Anticommutation bounds for the Kitaev–Γ model on an 8-site fragment of the kagome lattice

With Pauli matrices X, Y, Z on 8 sites, H is the sum of
2XᵢXⱼ − YᵢZⱼ − ZᵢYⱼ on i–j = 2–4, 5–8, 6–7
2YᵢYⱼ − XᵢZⱼ − ZᵢXⱼ on i–j = 1–4, 2–3, 5–7
2ZᵢZⱼ − XᵢYⱼ − YᵢXⱼ on i–j = 1–2, 3–5, 4–6, 7–8
Bound its lowest eigenvalue E₀.

Bounds, including those on the stars' eigenvalues, are rounded outwards (lower ones down, upper ones up). Percentages come from the printed bounds.

The 30 terms alone give E₀ ≥ −10×2 − 20×1 = −40. If strings P anticommute in pairs, (Σ cP)² = Σ c². Split H into such groups, and add up their minima:
  2X₂X₄ + 2Y₂Y₃ + 2Z₁Z₂ ≥ −√12
  −Y₂Z₄ − Z₂X₃ − Y₁X₂ ≥ −√3
  −Z₂Y₄ − X₁Z₄ − X₄Y₆ ≥ −√3
  2X₅X₈ + 2Z₃Z₅ ≥ −√8
  −Y₅Z₈ − Y₃X₅ ≥ −√2
  −Z₅Y₈ − X₅Z₇ − X₃Y₅ ≥ −√3
  2X₆X₇ + 2Y₅Y₇ + 2Z₇Z₈ ≥ −√12
  −Y₆Z₇ − Z₅X₇ − Y₇X₈ ≥ −√3
  −Z₆Y₇ − X₇Y₈ ≥ −√2
  2Y₁Y₄ + 2Z₄Z₆ ≥ −√8
  −Z₁X₄ − Y₄X₆ ≥ −√2
  −X₂Z₃ − X₁Y₂ ≥ −√2
So E₀ ≥ −2×√12 − 4×√3 − 2×√8 − 4×√2 ≥ −25.171.

Halving some terms between two groups does better:
  X₂X₄ + 2Y₁Y₄ + 2Z₄Z₆ ≥ −3
  X₂X₄ + 2Y₂Y₃ + 2Z₁Z₂ ≥ −3
  −0.5Y₂Z₄ − Z₁X₄ − Y₄X₆ ≥ −1.5
  −0.5Y₂Z₄ − Z₂X₃ − Y₁X₂ ≥ −1.5
  −0.5Z₂Y₄ − X₁Z₄ − X₄Y₆ ≥ −1.5
  −0.5Z₂Y₄ − X₂Z₃ − X₁Y₂ ≥ −1.5
  2X₅X₈ + Y₅Y₇ + 2Z₃Z₅ ≥ −3
  −Y₅Z₈ − 0.5Z₅X₇ − Y₃X₅ ≥ −1.5
  −Z₅Y₈ − 0.5X₅Z₇ − X₃Y₅ ≥ −1.5
  2X₆X₇ + Y₅Y₇ + 2Z₇Z₈ ≥ −3
  −Y₆Z₇ − 0.5Z₅X₇ − Y₇X₈ ≥ −1.5
  −Z₆Y₇ − 0.5X₅Z₇ − X₇Y₈ ≥ −1.5
So E₀ ≥ −4×3 − 8×1.5 ≥ −24.000.

Or split H into stars, each with half of each of one site's bonds. Their lowest eigenvalues are at least −1.68 for {1,3,6,8} and −2.225 for {2,4,5,7}, so E₀ ≥ −15.62.

From above, take a stabilizer state with Z₂Y₄ = Z₅Y₈ = Z₅X₇ = Y₄X₆ = +1 and X₆X₇ = Y₁Y₄ = Z₃Z₅ = −1. Then X₇Y₈ = Z₅Y₈·Z₅X₇ = +1. The other 22 terms average 0, as each anticommutes with one of these (X₂X₄ with Y₁Y₄, Y₂Z₄ with Y₁Y₄, X₅X₈ with Z₅X₇, Y₅Z₈ with Z₅X₇, Y₆Z₇ with Z₅X₇, Z₆Y₇ with Z₅X₇, X₁Z₄ with Z₂Y₄, Z₁X₄ with Z₂Y₄, …). So E₀ ≤ −3×2 − 5×1 = −11.

Diagonalization certifies −13.44948 ≤ E₀ ≤ −13.44947. Relative to that upper bound, the groups are 78% off, the stars 16% and the stabilizer state 18%. A moment bound minimizes ⟨H⟩ requiring only ⟨O†O⟩ ≥ 0, for O in the span of 1 and:
  the 24 single Paulis (252 moments after symmetry): E₀ ≥ −35.945, 167% off
  the 30 terms, knowing only which anticommute (Lovász): E₀ ≥ −24.001, 78% off
  the terms, with their true products (333 moments): E₀ ≥ −15.244, 13% off
  + all strings on a site or bond (2601 moments, 6 s): E₀ ≥ −13.921, 3.5% off

Uncertified means of each type of term:
term | Lovász | last relaxation | a ground state
XX | −0.556 | −0.512 | −0.403
YZ | 0.556 | 0.131 | 0.196
ZY | 0.556 | 0.219 | 0.307
YY | −0.556 | −0.512 | −0.403
XZ | 0.556 | 0.219 | 0.307
ZX | 0.556 | 0.131 | 0.196
ZZ | −0.667 | −0.555 | −0.551
XY | 0.667 | 0.145 | 0.280
YX | 0.667 | 0.166 | 0.014